Counting pairs by their shells: a lower bound on the ground-state energy of As²¹⁺

In As²¹⁺, 12 electrons move around a fixed nucleus of charge Z = 33. In atomic units their nonrelativistic Hamiltonian is H = Σ h_i + Σ 1/r_ij, with h = −½∇² − Z/r and the second sum over the 66 pairs. We bound the ground-state energy E in the continuum, by reducing H to a function of how many electrons are in each hydrogenic shell. Working is shown rounded, but the final bounds have been verified in exact and interval arithmetic. Bounds on E are rounded outwards, and the windows between them come from the printed numbers. Some other working uses unrounded values, so its last digits may not match, and a number printed as zero may only be small.

The shells K, L, M, N, O, … of h have n = 1, 2, 3, 4, 5, …, levels −544.5/n², and room for 2n² electrons. An electron in the continuum has h ≥ 0, so it does no better than one in a high shell. Without any repulsion the lowest occupation is K²L⁸M², with the energy −544.5(2 + 8/4 + 2/9) = −2299.0. From above, the hydrogenic state 1s² 2s² 2p⁶ 3s² ¹S adds a repulsion of 348.7. Its orbitals do better with the separate charges 32.6 for 1s, 31 for 2s, 28.9 for 2p and 28.5 for 3s, made orthogonal in order of n, and give E ≤ −1969.8.

A constant repulsion for each type of pair
Name a pair's type A by its two shells, and let Π_A project on the antisymmetric pair states of that type. Let r_A be the largest eigenvalue of r₁₂ within A, and c_AB the norm of its block between A and B. If a state has parts a and b of those types, then with any positive weights y, 2|a||b| ≤ (y_B/y_A)|a|² + (y_A/y_B)|b|². So on any chosen set of types, the matrix of r₁₂ is at most Σ d_A Π_A, with d_A = r_A + Σ c_AB y_B/y_A summed over the other chosen types. Bazley's inequality says that 1/r₁₂ is at least the inverse of that matrix. So 1/r₁₂ ≥ Σ Π_A/d_A, and pairs of the other types keep no repulsion. Then E is at least the lowest energy of any occupation of the shells. Electrons beyond the shells of those types do best to fill the next shells in order, so we consider only occupations in which they do. Each type that we add raises the d of the others.

We quote r and c for Z = 1, rounded up, so that a pair's repulsion is Z/d. Roughly, r² is the sum of the two shells' mean square radii, and the root mean square radius of an s orbital is n√((5n² + 1)/2), or 1.73 for K, 6.48 for L, 14.4 for M and 25.5 for N. If only one occupation mattered, with p_A pairs of type A, the best y_A would be proportional to √p_A/d_A. For each try we optimize the weights against all occupations, to two digits and between 0.000001 and 1.

To choose which types to try at each step, we take the four lowest occupations, less any that lie above the lowest by more than 3% of the window between our two bounds. We rank the types that keep no repulsion in them by their total number of pairs divided by √(n⁴ + n′⁴), a rough measure of r for the shells n and n′. We try adding each of the top three, and the top two together, as far as there are that many. We stop when nothing is left to try, or when every try gains under 0.6% of the window (1.2% if it adds two types).

Start
Take the types within the shells up to L.
type | r | c to the types above | y
KK | 2.19 | – | 0.44
KL | 6.27 | 0.64 | 1
LL | 9.71 | 0.25, 0.88 | 0.9
The lowest occupation is K²L⁸M², at −2299.0 + 33(1/4.16 + 16/7.34 + 28/10.81) = −2133.7. Next come K²L⁷M³ at −2088.4 and K²L⁶M⁴ at −2040.1. In K²L⁸M² the couplings cost most for KL, whose d is 6.27 + (0.64·0.44 + 0.88·0.9)/1 = 7.34.

Step 1
In K²L⁸M², the pairs that keep no repulsion are 4 KM, 16 LM and 1 MM.

When both of a type's shells are full, each of its pair states is occupied exactly once, so the mean eigenvalue of r₁₂ can replace the largest. That follows from keeping the block of r₁₂ as a matrix and using the convexity of 1/x. The means are 5.55 for KL and 7.72 for LL.

Some couplings are forbidden by the Pauli principle. In K²L⁸M², a pair of type KL can't become LL. A pair's set of types may depend on the other electrons' shells, since those commute with everything that acts on the pair. So we can leave out any type for which they leave no room, and its coupling with it. An outer type then pays nothing for its coupling to a full inner shell, so the weights should fall steeply outwards, until an occupation with an inner hole comes down level with the lowest.
try | r | lowest occupations, within 0.3 | gain
add KM | 13.62 | K²L⁸M² | 1.4
add LM | 16.81 | K²L⁸M² | 12.9
add MM | 23.32 | K²L⁸M² | 0.1
add KM and LM | 13.62 and 16.81 | K²L⁸M² | 14.0
use the means | – | K²L⁸M² | 27.4
drop the forbidden couplings | – | K²L⁸M² | 29.1
So we drop the forbidden couplings. The weights become 0.44 for KK, 1 for KL and 0.9 for LL. The lowest occupation is K²L⁸M², at −2299.0 + 33(1/2.19 + 16/6.27 + 28/9.71) = −2104.6. Next come K²L⁷M³ at −2077.5 and K²L⁶M⁴ at −2032.8.

Step 2
In K²L⁸M², the pairs that keep no repulsion are 4 KM, 16 LM and 1 MM.
try | r | lowest occupations, within 0.3 | gain
add KM | 13.62 | K²L⁸M² | 9.7
add LM | 16.81 | K²L⁸M² and K²L⁷M³ | 31.4
add MM | 23.32 | K²L⁸M² | 1.4
add KM and LM | 13.62 and 16.81 | K²L⁸M² and K²L⁷M³ | 41.1
use the means | – | K²L⁸M² and K²L⁷M³ | 35.5
Going by the gain for each type added, we use the means. The weights become 1 for KK, 0.98 for KL and 0.24 for LL. The lowest occupation is K²L⁸M², at −2299.0 + 33(1/2.19 + 16/5.55 + 28/7.72) = −2069.1. Next come K²L⁷M³ at −2069.1 and K²L⁶M⁴ at −2024.2.

Step 3
In K²L⁸M², the pairs that keep no repulsion are 4 KM, 16 LM and 1 MM.
try | r | lowest occupations, within 0.3 | gain
add KM | 13.62 | K²L⁷M³ and K²L⁸M² | 8.4
add LM | 16.81 | K²L⁸M² and K²L⁷M³ | 25.0
add MM | 23.32 | K²L⁸M² and K²L⁷M³ | 1.4
add KM and LM | 13.62 and 16.81 | K²L⁷M³ and K²L⁸M² | 30.5
Going by the gain for each type added, we add LM. Of the chosen types, it couples most to LL (c = 2.49) and KL (c = 0.42). The weights become 1 for KK, 0.03 for KL, 0.0000057 for LL and 0.000001 for LM. The lowest occupation is K²L⁸M², at −2299.0 + 33(1/2.19 + 16/5.55 + 28/8.16 + 16/16.81) = −2044.1. Next come K²L⁷M³ at −2044.1 and K²L⁸MN at −2033.3.

Step 4
In K²L⁸M², the pairs that keep no repulsion are 4 KM and 1 MM.
try | r | lowest occupations, within 0.3 | gain
add KM | 13.62 | K²L⁷M³ and K²L⁸M² | 5.5
add MM | 23.32 | K²L⁸M² and K²L⁷M³ | 1.0
add KM and MM | 13.62 and 23.32 | K²L⁸M² and K²L⁷M³ | 6.6
Going by the gain for each type added, we add KM. Of the chosen types, it couples most to KL (c = 1.82) and LM (c = 0.71). The weights become 1 for KK, 0.0034 for KL, 0.0000044 for LL, 0.00026 for KM and 0.000001 for LM. The lowest occupation is K²L⁷M³, at −2223.4 + 33(1/2.19 + 14/6.41 + 21/10.28 + 6/37.42 + 21/27.77) = −2038.6. Next come K²L⁸M² at −2038.5 and K²L⁸MN at −2032.6.

Step 5
In K²L⁷M³, the pairs that keep no repulsion are 3 MM.
try | r | lowest occupations, within 0.3 | gain
add MM | 23.32 | K²L⁸M² and K²L⁷M³ | 1.1
So we add MM. Of the chosen types, it couples most to LM (c = 2.76) and LL (c = 1.26). The weights become 1 for KK, 0.011 for KL, 0.000047 for LL, 0.00085 for KM, 0.00001 for LM and 0.000001 for MM. The lowest occupation is K²L⁸M², at −2299.0 + 33(1/2.19 + 16/5.69 + 28/8.28 + 4/13.62 + 16/17.09 + 1/23.32) = −2037.5. Next come K²L⁷M³ at −2037.5 and K²L⁸MN at −2032.7.

The proof
These are the types that we have chosen.
type | r | c to the types above | y
KK | 2.19 | – | 1
KL | 6.27 | 0.64 | 0.011
LL | 9.71 | 0.25, 0.88 | 0.000047
KM | 13.62 | 0.27, 1.82, 0.41 | 0.00085
LM | 16.81 | 0.16, 0.42, 2.49, 0.71 | 0.00001
MM | 23.32 | 0.05, 0.16, 1.26, 0.40, 2.76 | 0.000001
There are finitely many occupations to compare, and K²L⁸M² is the lowest of them all. So −2037.6 ≤ E ≤ −1969.8, a window of 67.8.

Where the repulsion went
The hydrogenic state's repulsion is 348.7. Replacing ⟨1/r₁₂⟩ by 1/⟨r₁₂⟩ in each of its pair states leaves 279.9. Using one distance for each type leaves 272.4. Paying for the couplings leaves 261.5.

A second case, with the same method and notation
In As¹⁵⁺, 18 electrons move around a fixed nucleus of charge Z = 33. In atomic units their nonrelativistic Hamiltonian is H = Σ h_i + Σ 1/r_ij, with h = −½∇² − Z/r and the second sum over the 153 pairs. We bound the ground-state energy E in the continuum, by reducing H to a function of how many electrons are in each hydrogenic shell.

The shells K, L, M, N, O, … of h have n = 1, 2, 3, 4, 5, …, levels −544.5/n², and room for 2n² electrons. Without any repulsion the lowest occupation is K²L⁸M⁸, with the energy −544.5(2 + 8/4 + 8/9) = −2662.0. From above, the hydrogenic state 1s² 2s² 2p⁶ 3s² 3p⁶ ¹S adds a repulsion of 593.4. Its orbitals do better with the separate charges 32.6 for 1s, 30.8 for 2s, 29.1 for 2p, 27.7 for 3s and 25.3 for 3p, made orthogonal in order of n, and give E ≤ −2120.6.

We quote r and c for Z = 1, rounded up, so that a pair's repulsion is Z/d. Roughly, r² is the sum of the two shells' mean square radii, and the root mean square radius of an s orbital is n√((5n² + 1)/2), or 1.73 for K, 6.48 for L, 14.4 for M and 25.5 for N.

Start
Take the types that occur in K²L⁸M⁸.
type | r | c to the types above | y
KK | 2.19 | – | 0.46
KL | 6.27 | 0.64 | 1
LL | 9.71 | 0.25, 0.88 | 0.78
KM | 13.62 | 0.27, 1.82, 0.41 | 0.4
LM | 16.81 | 0.16, 0.42, 2.49, 0.71 | 0.78
MM | 23.32 | 0.05, 0.16, 1.26, 0.40, 2.76 | 0.33
The lowest occupation is K²L⁸M⁸, at −2662.0 + 33(1/4.55 + 16/8.36 + 28/14.22 + 16/20.99 + 64/21.46 + 28/33.86) = −2375.8. Next come K²L⁸M⁷N at −2371.6 and K²L⁸M⁶N² at −2366.4. In K²L⁸M⁸ the couplings cost most for LL, whose d is 9.71 + (0.25·0.46 + 0.88·1 + 0.41·0.4 + 2.49·0.78 + 1.26·0.33)/0.78 = 14.22.

Step 1
In K²L⁸M⁷N, the pairs that keep no repulsion are 2 KN, 8 LN and 7 MN.

When both of a type's shells are full, each of its pair states is occupied exactly once, so the mean eigenvalue of r₁₂ can replace the largest. The means are 5.55 for KL and 7.72 for LL.

Some couplings are forbidden by the Pauli principle. In K²L⁸M⁸, a pair of type MM can't become LM.
try | r | lowest occupations, within 0.6 | gain
add KN | 24.07 | K²L⁸M⁸ | 0.0
add LN | 26.99 | K²L⁸M⁸ | 0.0
add MN | 33.43 | K²L⁸M⁸ | 0.0
add LN and MN | 26.99 and 33.43 | K²L⁸M⁸ | 0.0
use the means | – | K²L⁸M⁸ | 17.5
drop the forbidden couplings | – | K²L⁸M⁵N³, K²L⁷M⁹ and K²L⁸M⁶N² | 86.7
So we drop the forbidden couplings. The weights become 1 for KK, 0.0055 for KL, 0.0000091 for LL, 0.001 for KM, 0.0000038 for LM and 0.000001 for MM. The lowest occupation is K²L⁸M⁵N³, at −2582.6 + 33(1/2.19 + 16/6.60 + 28/10.89 + 10/13.62 + 40/17.54 + 10/23.32) = −2289.0. Next come K²L⁷M⁹ at −2289.0 and K²L⁸M⁶N² at −2288.5. In K²L⁸M⁵N³ the couplings cost most for LL, whose d is 9.71 + (2.49·0.0000038 + 1.26·0.000001)/0.0000091 = 10.89.

Step 2
In K²L⁸M⁵N³, the pairs that keep no repulsion are 6 KN, 24 LN, 15 MN and 3 NN.
try | r | lowest occupations, within 0.6 | gain
add KN | 24.07 | K²L⁸M⁶N² and K²L⁷M⁹ | 0.8
add LN | 26.99 | K²L⁸M⁶N², K²L⁸M⁷N and K²L⁷M⁹ | 1.6
add MN | 33.43 | K²L⁸M⁷N, K²L⁷M⁹, K²L⁸M⁸ and 1 more | 2.1
add LN and MN | 26.99 and 33.43 | K²L⁸M⁷N, K²L⁸M⁸ and K²L⁷M⁹ | 2.2
use the means | – | K²L⁷M⁹, K²L⁸M⁵N³ and K²L⁸M⁶N² | 11.4
So we use the means. The weights become 1 for KK, 0.0033 for KL, 0.0000033 for LL, 0.0012 for KM, 0.0000024 for LM and 0.000001 for MM. The lowest occupation is K²L⁷M⁹, at −2586.4 + 33(1/2.19 + 14/6.93 + 21/11.90 + 18/18.63 + 63/21.38 + 36/29.94) = −2277.7. Next come K²L⁸M⁵N³ at −2277.4 and K²L⁸M⁶N² at −2277.3. In K²L⁷M⁹ the couplings cost most for LM, whose d is 16.81 + (2.49·0.0000033 + 2.76·0.000001)/0.0000024 = 21.38.

Step 3
In K²L⁸M⁵N³, the pairs that keep no repulsion are 6 KN, 24 LN, 15 MN and 3 NN.
try | r | lowest occupations, within 0.6 | gain
add KN | 24.07 | K²L⁷M⁹, K²L⁸M⁵N³ and K²L⁸M⁶N² | 0.0
add LN | 26.99 | K²L⁷M⁹, K²L⁸M⁶N² and K²L⁸M⁵N³ | −0.2
add MN | 33.43 | K²L⁷M⁹, K²L⁸M⁶N² and K²L⁸M⁵N³ | −0.1
add LN and MN | 26.99 and 33.43 | K²L⁷M⁹, K²L⁸M⁶N² and K²L⁸M⁵N³ | −0.2
A negative gain comes only from our limits on the weights, since a new type with y → 0 would cost nothing. The gain is small, so we stop.

The proof
These are the types that we have chosen.
type | r | c to the types above | y
KK | 2.19 | – | 1
KL | 6.27 | 0.64 | 0.0033
LL | 9.71 | 0.25, 0.88 | 0.0000033
KM | 13.62 | 0.27, 1.82, 0.41 | 0.0012
LM | 16.81 | 0.16, 0.42, 2.49, 0.71 | 0.0000024
MM | 23.32 | 0.05, 0.16, 1.26, 0.40, 2.76 | 0.000001
There are finitely many occupations to compare, and K²L⁷M⁹ is the lowest of them all. So −2277.7 ≤ E ≤ −2120.6, a window of 157.1.

Where the repulsion went
The hydrogenic state's repulsion is 593.4. Replacing ⟨1/r₁₂⟩ by 1/⟨r₁₂⟩ in each of its pair states leaves 475.7. Using one distance for each type leaves 433.9. Paying for the couplings leaves 389.3. The occupation K²L⁷M⁹ then lies another 4.9 below K²L⁸M⁸.

A third case, with the same method and notation
In As¹²⁺, 21 electrons move around a fixed nucleus of charge Z = 33. In atomic units their nonrelativistic Hamiltonian is H = Σ h_i + Σ 1/r_ij, with h = −½∇² − Z/r and the second sum over the 210 pairs. We bound the ground-state energy E in the continuum, by reducing H to a function of how many electrons are in each hydrogenic shell.

The shells K, L, M, N, O, … of h have n = 1, 2, 3, 4, 5, …, levels −544.5/n², and room for 2n² electrons. Without any repulsion the lowest occupation is K²L⁸M¹¹, with the energy −544.5(2 + 8/4 + 11/9) = −2843.5. From above, the hydrogenic state 1s² 2s² 2p⁶ 3s² 3p⁶ 3d³ ⁴F adds a repulsion of 761.9. Its orbitals do better with the separate charges 32.6 for 1s, 30.8 for 2s, 29 for 2p, 27.3 for 3s, 24.7 for 3p and 20.5 for 3d, made orthogonal in order of n, and give E ≤ −2164.9.

Start
Take the types that occur in K²L⁸M¹¹.
type | r | c to the types above | y
KK | 2.19 | – | 0.46
KL | 6.27 | 0.64 | 1
LL | 9.71 | 0.25, 0.88 | 0.74
KM | 13.62 | 0.27, 1.82, 0.41 | 0.51
LM | 16.81 | 0.16, 0.42, 2.49, 0.71 | 0.95
MM | 23.32 | 0.05, 0.16, 1.26, 0.40, 2.76 | 0.51
The lowest occupation is K²L⁸M¹¹, at −2843.5 + 33(1/4.67 + 16/8.62 + 28/15.40 + 22/19.75 + 88/21.13 + 55/31.05) = −2482.6. Next come K²L⁸M¹⁰N at −2482.6 and K²L⁸M⁹N² at −2481.5. In K²L⁸M¹¹ the couplings cost most for LM, whose d is 16.81 + (0.16·0.46 + 0.42·1 + 2.49·0.74 + 0.71·0.51 + 2.76·0.51)/0.95 = 21.13.

Step 1
In K²L⁸M¹⁰N, the pairs that keep no repulsion are 2 KN, 8 LN and 10 MN.

When both of a type's shells are full, each of its pair states is occupied exactly once, so the mean eigenvalue of r₁₂ can replace the largest. The means are 5.55 for KL and 7.72 for LL.

Some couplings are forbidden by the Pauli principle. In K²L⁸M¹¹, a pair of type MM can't become LM.
try | r | lowest occupations, within 0.8 | gain
add KN | 24.07 | K²L⁸M¹¹ and K²L⁸M¹⁰N | 0.0
add LN | 26.99 | K²L⁸M¹¹ and K²L⁸M¹⁰N | 0.0
add MN | 33.43 | K²L⁸M¹¹ and K²L⁸M¹⁰N | 0.0
add LN and MN | 26.99 and 33.43 | K²L⁸M¹¹ and K²L⁸M¹⁰N | 0.0
use the means | – | K²L⁸M¹¹ and K²L⁸M¹⁰N | 15.4
drop the forbidden couplings | – | K²L⁸M⁵N⁶, K²L⁷M¹² and K²L⁸M⁶N⁵ | 87.9
So we drop the forbidden couplings. The weights become 1 for KK, 0.0047 for KL, 0.0000061 for LL, 0.0011 for KM, 0.0000028 for LM and 0.000001 for MM. The lowest occupation is K²L⁸M⁵N⁶, at −2684.7 + 33(1/2.19 + 16/6.70 + 28/11.06 + 10/13.62 + 40/17.80 + 10/23.32) = −2394.7. Next come K²L⁷M¹² at −2394.6 and K²L⁸M⁶N⁵ at −2394.4. In K²L⁸M⁵N⁶ the couplings cost most for LL, whose d is 9.71 + (2.49·0.0000028 + 1.26·0.000001)/0.0000061 = 11.06.

Step 2
In K²L⁸M⁵N⁶, the pairs that keep no repulsion are 12 KN, 48 LN, 30 MN and 15 NN.
try | r | lowest occupations, within 0.8 | gain
add KN | 24.07 | K²L⁷M¹², K²L⁸M⁷N⁴ and K²L⁸M⁶N⁵ | 3.0
add LN | 26.99 | K²L⁷M¹², K²L⁸M⁸N³ and K²L⁸M⁹N² | 5.9
add MN | 33.43 | K²L⁷M¹², K²L⁸M⁷N⁴, K²L⁸M⁶N⁵ and 4 more | 6.9
add LN and MN | 26.99 and 33.43 | K²L⁷M¹², K²L⁸M⁸N³, K²L⁸M⁹N² and 1 more | 7.8
use the means | – | K²L⁷M¹¹N, K²L⁸M⁵N⁶, K²L⁸M⁶N⁵ and 2 more | 12.6
So we use the means. The weights become 1 for KK, 0.0031 for KL, 0.0000028 for LL, 0.0012 for KM, 0.0000021 for LM and 0.000001 for MM. The lowest occupation is K²L⁷M¹¹N, at −2741.4 + 33(1/2.19 + 14/6.98 + 21/12.03 + 22/18.32 + 77/21.44 + 55/29.12) = −2382.1. Next come K²L⁸M⁵N⁶ at −2381.9 and K²L⁸M⁶N⁵ at −2381.9. In K²L⁷M¹¹N the couplings cost most for LM, whose d is 16.81 + (2.49·0.0000028 + 2.76·0.000001)/0.0000021 = 21.44.

Step 3
In K²L⁷M¹¹N, the pairs that keep no repulsion are 2 KN, 7 LN and 11 MN.
try | r | lowest occupations, within 0.8 | gain
add KN | 24.07 | K²L⁷M¹¹N, K²L⁷M¹², K²L⁸M⁶N⁵ and 1 more | 0.6
add LN | 26.99 | K²L⁷M¹², K²L⁸M⁷N⁴, K²L⁸M⁶N⁵ and 1 more | 1.0
add MN | 33.43 | K²L⁷M¹², K²L⁸M⁶N⁵ and K²L⁸M⁵N⁶ | 1.1
add LN and MN | 26.99 and 33.43 | K²L⁷M¹², K²L⁸M⁷N⁴ and K²L⁸M⁶N⁵ | 1.2
The gain is small, so we stop.

The proof
These are the types that we have chosen.
type | r | c to the types above | y
KK | 2.19 | – | 1
KL | 6.27 | 0.64 | 0.0031
LL | 9.71 | 0.25, 0.88 | 0.0000028
KM | 13.62 | 0.27, 1.82, 0.41 | 0.0012
LM | 16.81 | 0.16, 0.42, 2.49, 0.71 | 0.0000021
MM | 23.32 | 0.05, 0.16, 1.26, 0.40, 2.76 | 0.000001
There are finitely many occupations to compare, and K²L⁷M¹¹N is the lowest of them all. So −2382.1 ≤ E ≤ −2164.9, a window of 217.2.

Where the repulsion went
The hydrogenic state's repulsion is 761.9. Replacing ⟨1/r₁₂⟩ by 1/⟨r₁₂⟩ in each of its pair states leaves 615.8. Using one distance for each type leaves 533.8. Paying for the couplings leaves 482.9. The occupation K²L⁷M¹¹N then lies another 21.4 below K²L⁸M¹¹.

A fourth case, with the same method and notation
In As¹¹⁺, 22 electrons move around a fixed nucleus of charge Z = 33. In atomic units their nonrelativistic Hamiltonian is H = Σ h_i + Σ 1/r_ij, with h = −½∇² − Z/r and the second sum over the 231 pairs. We bound the ground-state energy E in the continuum, by reducing H to a function of how many electrons are in each hydrogenic shell.

The shells K, L, M, N, O, … of h have n = 1, 2, 3, 4, 5, …, levels −544.5/n², and room for 2n² electrons. Without any repulsion the lowest occupation is K²L⁸M¹², with the energy −544.5(2 + 8/4 + 12/9) = −2904.0. From above, the hydrogenic state 1s² 2s² 2p⁶ 3s² 3p⁶ 3d⁴ ⁵D adds a repulsion of 823.5. Its orbitals do better with the separate charges 32.6 for 1s, 30.8 for 2s, 28.9 for 2p, 27.2 for 3s, 24.5 for 3p and 20 for 3d, made orthogonal in order of n, and give E ≤ −2176.4.

Start
Take the types that occur in K²L⁸M¹².
type | r | c to the types above | y
KK | 2.19 | – | 0.46
KL | 6.27 | 0.64 | 1
LL | 9.71 | 0.25, 0.88 | 0.74
KM | 13.62 | 0.27, 1.82, 0.41 | 0.51
LM | 16.81 | 0.16, 0.42, 2.49, 0.71 | 0.95
MM | 23.32 | 0.05, 0.16, 1.26, 0.40, 2.76 | 0.51
The occupation K²L⁸M¹² now has the energy −2904.0 + 33(1/4.67 + 16/8.62 + 28/15.40 + 24/19.75 + 96/21.13 + 66/31.05) = −2515.6. The lowest occupation is K²L⁸M¹¹N, at −2877.5 + 33(1/4.67 + 16/8.62 + 28/15.40 + 22/19.75 + 88/21.13 + 55/31.05) = −2516.6. Next come K²L⁸M¹⁰N² at −2516.6 and K²L⁸M¹² at −2515.6. In K²L⁸M¹¹N the couplings cost most for LM, whose d is 16.81 + (0.16·0.46 + 0.42·1 + 2.49·0.74 + 0.71·0.51 + 2.76·0.51)/0.95 = 21.13.

Step 1
In K²L⁸M¹¹N, the pairs that keep no repulsion are 2 KN, 8 LN and 11 MN.

When both of a type's shells are full, each of its pair states is occupied exactly once, so the mean eigenvalue of r₁₂ can replace the largest. The means are 5.55 for KL and 7.72 for LL.

Some couplings are forbidden by the Pauli principle. In K²L⁸M¹², a pair of type MM can't become LM.
try | r | lowest occupations, within 0.8 | gain
add KN | 24.07 | K²L⁸M¹¹N and K²L⁸M¹⁰N² | 0.0
add LN | 26.99 | K²L⁸M¹¹N, K²L⁸M¹⁰N² and K²L⁸M¹² | 0.0
add MN | 33.43 | K²L⁸M¹² and K²L⁸M¹¹N | 0.4
add LN and MN | 26.99 and 33.43 | K²L⁸M¹² and K²L⁸M¹¹N | 0.4
use the means | – | K²L⁸M¹¹N, K²L⁸M¹² and K²L⁸M¹⁰N² | 15.4
drop the forbidden couplings | – | K²L⁸M⁵N⁷, K²L⁷M¹³, K²L⁸M⁶N⁶ and 1 more | 87.7
So we drop the forbidden couplings. The weights become 1 for KK, 0.0046 for KL, 0.0000056 for LL, 0.001 for KM, 0.0000026 for LM and 0.000001 for MM. The lowest occupation is K²L⁸M⁵N⁷, at −2718.7 + 33(1/2.19 + 16/6.67 + 28/11.09 + 10/13.62 + 40/17.87 + 10/23.32) = −2428.9. Next come K²L⁷M¹³ at −2428.9 and K²L⁸M⁶N⁶ at −2428.7. In K²L⁸M⁵N⁷ the couplings cost most for LL, whose d is 9.71 + (2.49·0.0000026 + 1.26·0.000001)/0.0000056 = 11.09.

Step 2
In K²L⁸M⁵N⁷, the pairs that keep no repulsion are 14 KN, 56 LN, 35 MN and 21 NN.
try | r | lowest occupations, within 0.8 | gain
add KN | 24.07 | K²L⁸M⁷N⁵, K²L⁷M¹³ and K²L⁸M⁶N⁶ | 4.0
add LN | 26.99 | K²L⁷M¹³, K²L⁸M⁸N⁴ and K²L⁸M⁹N³ | 8.2
add MN | 33.43 | K²L⁸M⁴N⁸, K²L⁷M¹³, K²L⁸M⁵N⁷ and 4 more | 8.7
add LN and MN | 26.99 and 33.43 | K²L⁸M⁹N³, K²L⁷M¹³, K²L⁸M⁸N⁴ and 1 more | 10.6
use the means | – | K²L⁷M¹¹N², K²L⁸M⁵N⁷, K²L⁸M⁶N⁶ and 2 more | 12.8
So we use the means. The weights become 1 for KK, 0.0031 for KL, 0.0000028 for LL, 0.0012 for KM, 0.0000021 for LM and 0.000001 for MM. The lowest occupation is K²L⁷M¹¹N², at −2775.4 + 33(1/2.19 + 14/6.98 + 21/12.03 + 22/18.32 + 77/21.44 + 55/29.12) = −2416.1. Next come K²L⁸M⁵N⁷ at −2416.0 and K²L⁸M⁶N⁶ at −2416.0. In K²L⁷M¹¹N² the couplings cost most for LM, whose d is 16.81 + (2.49·0.0000028 + 2.76·0.000001)/0.0000021 = 21.44.

Step 3
In K²L⁷M¹¹N², the pairs that keep no repulsion are 4 KN, 14 LN, 22 MN and 1 NN.
try | r | lowest occupations, within 0.8 | gain
add KN | 24.07 | K²L⁷M¹²N, K²L⁸M⁶N⁶, K²L⁷M¹¹N² and 1 more | 1.4
add LN | 26.99 | K²L⁷M¹²N, K²L⁸M⁸N⁴, K²L⁸M⁷N⁵ and 1 more | 2.6
add MN | 33.43 | K²L⁸M⁵N⁷, K²L⁷M¹³, K²L⁸M⁶N⁶ and 1 more | 2.9
add LN and MN | 26.99 and 33.43 | K²L⁷M¹³, K²L⁸M⁷N⁵, K²L⁸M⁶N⁶ and 1 more | 3.3
Going by the gain for each type added, we add MN. Of the chosen types, it couples most to MM (c = 5.37) and LM (c = 1.65). The weights become 1 for KK, 0.0097 for KL, 0.000028 for LL, 0.0047 for KM, 0.000026 for LM, 0.000013 for MM and 0.000001 for MN. The lowest occupation is K²L⁸M⁵N⁷, at −2718.7 + 33(1/2.19 + 16/6.43 + 28/10.64 + 10/13.62 + 40/18.25 + 10/23.73 + 35/103.24) = −2413.1. Next come K²L⁷M¹³ at −2413.1 and K²L⁸M⁶N⁶ at −2413.0.

Step 4
In K²L⁸M⁵N⁷, the pairs that keep no repulsion are 14 KN, 56 LN and 21 NN.
try | r | lowest occupations, within 0.8 | gain
add KN | 24.07 | K²L⁷M¹³, K²L⁸M⁶N⁶, K²L⁸M⁷N⁵ and 2 more | 0.1
add LN | 26.99 | K²L⁷M¹³, K²L⁸M⁷N⁵, K²L⁸M⁶N⁶ and 1 more | 0.3
add NN | 42.95 | K²L⁷M¹³, K²L⁸M⁷N⁵, K²L⁷M¹²N and 1 more | 0.2
add LN and NN | 26.99 and 42.95 | K²L⁸M⁷N⁵, K²L⁷M¹³, K²L⁷M¹²N and 1 more | 0.3
The gain is small, so we stop.

The proof
These are the types that we have chosen.
type | r | c to the types above | y
KK | 2.19 | – | 1
KL | 6.27 | 0.64 | 0.0097
LL | 9.71 | 0.25, 0.88 | 0.000028
KM | 13.62 | 0.27, 1.82, 0.41 | 0.0047
LM | 16.81 | 0.16, 0.42, 2.49, 0.71 | 0.000026
MM | 23.32 | 0.05, 0.16, 1.26, 0.40, 2.76 | 0.000013
MN | 33.43 | 0.05, 0.12, 0.78, 0.21, 1.65, 5.37 | 0.000001
There are finitely many occupations to compare, and K²L⁸M⁵N⁷ is the lowest of them all. So −2413.2 ≤ E ≤ −2176.4, a window of 236.8.

Where the repulsion went
The hydrogenic state's repulsion is 823.5. Replacing ⟨1/r₁₂⟩ by 1/⟨r₁₂⟩ in each of its pair states leaves 667.0. Using one distance for each type leaves 569.9. Paying for the couplings leaves 507.4. The occupation K²L⁸M⁵N⁷ then lies another 16.6 below K²L⁸M¹².